Casimir bounds for spins 1 on a hexagonal bipyramid

All 8 sites have spin s = 1. H = Σ J Sᵢ·Sⱼ over 18 bonds:
J = 2 on 1–7, 1–8, 2–7, 2–8, 3–7, 3–8, 4–7, 4–8, 5–7, 5–8, 6–7, 6–8
J = 1 on 1–2, 1–6, 2–3, 3–4, 4–5, 5–6
Bound E₀, the lowest of its 6561 energies, by splitting H into solvable pieces.

Bounds are rounded outwards (lower ones down, upper ones up). Gaps, the slack and its shares come from the printed numbers.

If H is a sum of pieces, E₀ is at least the sum of their lowest eigenvalues. S(A) sums the spins on the sites A, so S(A)² = Σ s(s+1) + 2Σ Sᵢ·Sⱼ. Two such spins of sizes a and b, coupled to c (written a ⊗ b → c), have S(A)·S(B) = [c(c+1) − a(a+1) − b(b+1)]/2. Images are under the 24 symmetries generated by (2 6)(3 5), (7 8) and (1 2 3 4 5 6).

Minimizing each bond, E₀ ≥ −6×1×(1 + 1) − 12×2×1×(1 + 1) = −60. That would need S₇·S(1…6) = −6×2 = −12, below its minimum −7.

A star is a site with some of its neighbours. A linear program shares the couplings among stars:
  1.5 S₇·S(1…6) ≥ −1.5×1×(6 + 1) = −10.5; likewise S₈·S(1…6)
  0.5 S₁·S(2,6,7,8) ≥ −0.5×1×(4 + 1) = −2.5 [6 images]
Pairs in several pieces get their full J: 2×0.5 = 1 on 1–2; 1.5 + 0.5 = 2 on 1–7 (and pairs equivalent by symmetry). So E₀ ≥ −2×10.5 − 6×2.5 = −36. No weights do better: ⟨Sᵢ·Sⱼ⟩ = −4/3 on 1–2, 1–6, 2–3, 3–4, 4–5, 5–6; −7/6 on 1–7, 1–8, 2–7, 2–8, 3–7, 3–8, 4–7, 4–8, 5–7, 5–8, 6–7, 6–8 obeys all such inequalities at this energy. But it makes S(1,2,7)² = 6 + 2×(−4/3 − 2×7/6) = −4/3, below its minimum 0.

Adding triangles:
  S₇·S(1…6) ≥ −1×(6 + 1) = −7; likewise S₈·S(1…6)
  0.25 S(1,2,7)² ≥ 0 [12 images]
Pairs in several pieces get their full J: 2×0.5 = 1 on 1–2; 1 + 2×0.5 = 2 on 1–7 (and pairs equivalent by symmetry). Subtract the squares' s(s+1) terms, 9×2 = 18. So E₀ ≥ −2×7 − 18 = −32. Bicliques such as S(7,8)·S(1…6) gain nothing.

S(A)², S(B)² and S(A)·S(B) commute, so mixed pieces are solvable too, bonded or not:
  2 S₇·S(1…6) + 0.1875 S(1…6)² is least at 1 ⊗ 5 → 4: 2×(−6) + 0.1875×30 = −6.375 [2 images]
  −0.375 S(1,2)·S(4,5) + 0.125 S(1,2)² + 0.125 S(4,5)² is least at 2 ⊗ 2 → 4: −0.375×4 + 0.125×6 + 0.125×6 = 0 [3 images]
  −0.375 S₁·S₃ ≥ −0.375×1×1 = −0.375; likewise S₁·S₅, S₂·S₄, S₂·S₆, S₃·S₅ and S₄·S₆
Pairs in several pieces get their full J: 2×0.375 + 0.25 = 1 on 1–2; 2×0.375 − 2×0.375 = 0 on 1–3, 1–4 (and pairs equivalent by symmetry). Subtract the squares' s(s+1) terms, 3.75×2 = 7.5. So E₀ ≥ −2×6.375 − 6×0.375 − 7.5 = −22.5.

Any state's mean energy bounds E₀ from above. A collinear state with 7, 8 down frustrates 1–2, 1–6, 2–3, 3–4, 4–5, 5–6 and gives −12×2 + 6×1 = −18. In a coupled state Sᵢ acts as gᵢS(A) (projection theorem), with g = 1 at first. Joining A to B adds the energy K times the product S(A)·S(B), where K = Σ J gᵢgⱼ over the bonds between them:
  Align S(1…6) to 6: g = 1/6, inner bonds 6×1×1 = 6.
  Align S(7,8) to 2: g = 1/2.
  S(1…6) with S(7,8), 6 ⊗ 2 → 4: product (20 − 42 − 6)/2 = −14, K = 12×2×(1/6)×(1/2) = 2, energy −28.
So E₀ ≤ 6 − 28 = −22, with S = 4.

method | certified E₀ | relative gap to −22.000
18 bonds | ≥ −60.000 | 173%
+ 180 stars | ≥ −36.000 | 64%
+ 12 triangles | ≥ −32.000 | 45%
+ 75 bicliques | ≥ −32.000 | 45%
11 pieces as above | ≥ −22.500 | 2.3%
SDP, ⟨O†O⟩ ≥ 0 for O linear in the spins (5 moments, <0.1 s) | ≥ −36.001 | 64%
SDP, O quadratic (44 moments, <0.1 s) | ≥ −22.216 | 0.98%
collinear | ≤ −18.000 | 18%
coupled | ≤ −22.000 | 0
diagonalization (blocks ≤ 280, <0.1 s) | −22.00001 to −21.99999 | <0.001%

Uncertified ⟨Sᵢ·Sⱼ⟩, averaged over images, in one of the degenerate ground states (coupled state in brackets): 0.333 (1.000) on 1–2, −1.000 (−1.167) on 1–7. The last split's slack, −22 + 22.5 = 0.5, divides among its pieces by how far their means in that state (from unrounded correlations) exceed their minima:
piece | mean | minimum | share with images
−0.375 S(1,2)·S(4,5) + 0.125 S(1,2)² + 0.125 S(4,5)² | 0.167 | 0 | 100%
2 S₇·S(1…6) + 0.1875 S(1…6)² | −6.375 | −6.375 | 0%
−0.375 S₁·S₃ | −0.375 | −0.375 | 0%